The one-dimensional soft-Coulomb model of H–He–H

Four electrons on a continuous line repel by w(r) = 1/√(r² + 1), in atomic units. Fixed nuclei of charges 1, 2 and 1 at x = −1.75, −0.25 and 1.75 attract each with v(x) = −1/√((x + 1.75)² + 1) − 2/√((x + 0.25)² + 1) − 1/√((x − 1.75)² + 1). E is the lowest singlet. Nuclear repulsion is not included.

Bounds, including those on v, orbital energies and Onsager's cost, are rounded outwards (lower ones down, upper ones up). Gaps and the percentage recovered come from the printed numbers.

Cutting the line at ±13 with Neumann conditions can only lower E, and v ≥ −0.313 outside. With one, two, three or four electrons out there, their repulsion dropped and the rest bounded as below, the energy is at least −5.340 − 0.313 = −5.653, −4.410 − 2 × 0.313 = −5.036, −2.561 − 3 × 0.313 = −3.500 or −4 × 0.313 = −1.252. So a lower bound for |x| < 13 holds on the whole line, up to −5.653.

At the nuclei, v(−1.75) = −1 − 2/√3.25 − 1/√13.25 = −2.384, v(−0.25) = −1/√3.25 − 2 − 1/√5 = −3.002 and v(1.75) = −1/√13.25 − 2/√5 − 1 = −2.169. Inside the cuts, orbitals 1 to 4 have energies of at least −2.561, −1.908, −1.431, −1.001. Dropping w gives E ≥ −2 × 2.561 − 2 × 1.908 = −8.938.

Onsager: w is positive definite, so the four electrons with countercharges 1, 1.2 and 1 at −1.75, −0.25 and 1.75 have energy ≥ 0, self-terms included. In place of their repulsion, v becomes −0.8/√((x + 0.25)² + 1), at a cost of ½(4 + 1² + 1.2² + 1²)w(0) + 1.2w(1.5) + 1.2w(2) + w(3.5) ≤ 5.198. The new levels inside the cuts give E ≥ −2 × 0.516 − 2 × 0.194 − 5.198 = −6.618, recovering 73% of w's effect (about 3.16).

A preliminary trial state gives E ≤ −5.76. Bazley's inequality w ≥ P[P(w + c)⁻¹P]⁻¹P − c holds for any projection P and shift c > 0. If P keeps the orbital products with energy under the cutoff −5.76 + 6c, all others stay at or above −5.76, and a finite matrix gives the bound. Projected singly, the pairs in the orbitals (1,1,2,2), even or odd under exchange, would trade means for harmonic means:
pair | number | ⟨w⟩ | 1/⟨1/(w + 0.1)⟩ − 0.1
(1,1) even | 1 | 0.744 | 0.684
(1,2) odd | 3 | 0.586 − 0.108 ≈ 0.478 | 0.435
(1,2) even | 1 | 0.586 + 0.108 ≈ 0.694 | 0.623
(2,2) even | 1 | 0.569 | 0.460
First order is about −8.938 + 0.744 + 3 × 0.478 + 0.694 + 0.569 ≈ −5.497. The cutoff −5.16 keeps 237 singlets and gives −5.785. The best trial state's main configurations in the first eight orbitals have these uncertified weights.
orbitals | energy | in that matrix's lowest state | in the best trial state
(1,1,2,2) | −2 × 2.561 − 2 × 1.908 = −8.938 | 0.6817 | 0.6770
(1,1,2,4) | −2 × 2.561 − 1.908 − 1.001 = −8.031 | 0.2035 | 0.2052
(1,2,2,3) | −2.561 − 2 × 1.908 − 1.431 = −7.808 | 0.0545 | 0.0559
(1,1,3,3) | −2 × 2.561 − 2 × 1.431 = −7.984 | 0.0326 | 0.0328
(1,1,2,3) | −2 × 2.561 − 1.908 − 1.431 = −8.461 | 0.0084 | 0.0084
(1,1,4,4) | −2 × 2.561 − 2 × 1.001 = −7.124 | 0.0053 | 0.0055
(1,2,3,4) | −2.561 − 1.908 − 1.431 − 1.001 = −6.901 | 0.0029 | 0.0031
all others | – | 0.0111 | 0.0121

Rayleigh–Ritz with walls at ±13 gives upper bounds, and gaps are relative to w's effect, 3.16.
c | cutoff | Neumann states | lower | upper | gap | time
0.1 | −5.16 | 237 | −5.785 | −5.773 | 0.38% | 0.11 s
0.3 | −3.96 | 784 | −5.7783 | −5.7745 | 0.12% | 0.37 s
At the fixed cutoff −5.16, c = 0.005 gives −5.7870, c = 0.05 gives −5.7856, c = 0.1 gives −5.7845 and c = 0.11 gives only the omitted states' −5.16 − 6 × 0.11 = −5.82. Altogether −5.7783 ≤ E ≤ −5.7745.

Moving the three nuclei gives:
spacings | nuclear repulsion | that plus E
0.5, 1 | 2w(0.5) + 2w(1) + w(1.5) = 3.7578 | [−2.7465, −2.7409]
1, 1.5 | 2w(1) + 2w(1.5) + w(2.5) = 2.8950 | [−3.2624, −3.2577]
1.5, 2 | 2w(1.5) + 2w(2) + w(3.5) = 2.27855 | [−3.4998, −3.4959]
2, 2.5 | 2w(2) + 2w(2.5) + w(4.5) = 1.8541 | [−3.5674, −3.5621]
3, 3.5 | 2w(3) + 2w(3.5) + w(6.5) = 1.3340 | [−3.5618, −3.5553]
So along this path the total has a local minimum between (1.5, 2) and (3, 3.5).